One hole at infinite repulsion on a graph of six sites and seven bonds

Five electrons, at most one to a site, move with the hopping T for each spin, whose one-particle matrix is also called T. For this Hamiltonian H, enclose the lowest eigenvalue E₀, and compare it with the fully polarized states, for
  (a) T = (c₁†c₂ + c₁†c₃ + c₂†c₄ + c₃†c₅ + c₄†c₅ + c₄†c₆ + c₅†c₆ + h.c.)
  (b) T = (c₁†c₂ + c₁†c₃ + 2c₂†c₄ + 2c₃†c₅ + c₄†c₅ + c₄†c₆ + c₅†c₆ + h.c.)
  (c) T = (c₁†c₂ + c₁†c₃ + c₂†c₄ + c₃†c₅ + 3c₄†c₅ + c₄†c₆ + c₅†c₆ + h.c.)
  (d) T = (3c₁†c₂ + 3c₁†c₃ + c₂†c₄ + c₃†c₅ + c₄†c₅ + c₄†c₆ + c₅†c₆ + h.c.)

Bounds are rounded outwards (lower ones down, upper ones up). Percentages come from the rounded numbers as printed.

(a) Split a state by the hole's site. Each hop maps one part unitarily onto another, so by Cauchy–Schwarz the energy is at least that of one particle whose amplitudes are the parts' norms, with every hopping negative (Nagaoka). For a positive vector, the least ratio of image to vector bounds that matrix from below. The negative hoppings map (6, 7, 7, 11, 11, 9) to (−14, −17, −17, −27, −27, −22), so E₀ ≥ −27/11 ≥ −2.4546.

Among polarized electrons the hole moves with −T. Here −T already has only negative hoppings, so a polarized state is a ground state. The amplitudes (3, 4, 4, 6, 6, 5) go to (−8, −9, −9, −15, −15, −12), and ⟨H⟩ = −336/138 = −56/23 ≤ −2.4347.

Hence −2.4546 ≤ E₀ ≤ −2.4347, a gap of 0.82% of the trial energy's depth below the spectrum's mean (at 0). Numerically (uncertified) E₀ ≈ −2.4383, so the lower bound has 82% of the slack.

(b) The negative hoppings map (12, 19, 19, 24, 24, 15) to (−38, −60, −60, −77, −77, −48), so E₀ ≥ −77/24 ≥ −3.2084.

Here −T already has only negative hoppings, so a polarized state is a ground state. The amplitudes (4, 6, 6, 8, 8, 5) go to (−12, −20, −20, −25, −25, −16), and ⟨H⟩ = −768/241 ≤ −3.1867.

Hence −3.2084 ≤ E₀ ≤ −3.1867, a gap of 0.68% of the trial energy's depth below the spectrum's mean (at 0). Numerically E₀ ≈ −3.1888, so the lower bound has 90% of the slack.

(c) The negative hoppings map (4, 6, 6, 19, 19, 10) to (−12, −23, −23, −73, −73, −38), so E₀ ≥ −73/19 ≥ −3.8422.

Here −T already has only negative hoppings, so a polarized state is a ground state. The amplitudes (1, 2, 2, 6, 6, 3) go to (−4, −7, −7, −23, −23, −12), and ⟨H⟩ = −344/90 = −172/45 ≤ −3.8222.

Hence −3.8422 ≤ E₀ ≤ −3.8222, a gap of 0.52% of the trial energy's depth below the spectrum's mean (at 0). Numerically E₀ ≈ −3.8256, so the lower bound has 83% of the slack.

(d) The negative hoppings map (19, 14, 14, 5, 5, 3) to (−84, −62, −62, −22, −22, −10), so E₀ ≥ −31/7 ≥ −4.4286.

Here −T already has only negative hoppings, so a polarized state is a ground state. The amplitudes (8, 6, 6, 2, 2, 1) go to (−36, −26, −26, −9, −9, −4), and ⟨H⟩ = −640/145 = −128/29 ≤ −4.4137.

Hence −4.4286 ≤ E₀ ≤ −4.4137, a gap of 0.34% of the trial energy's depth below the spectrum's mean (at 0). Numerically E₀ ≈ −4.4148, so the lower bound has 93% of the slack.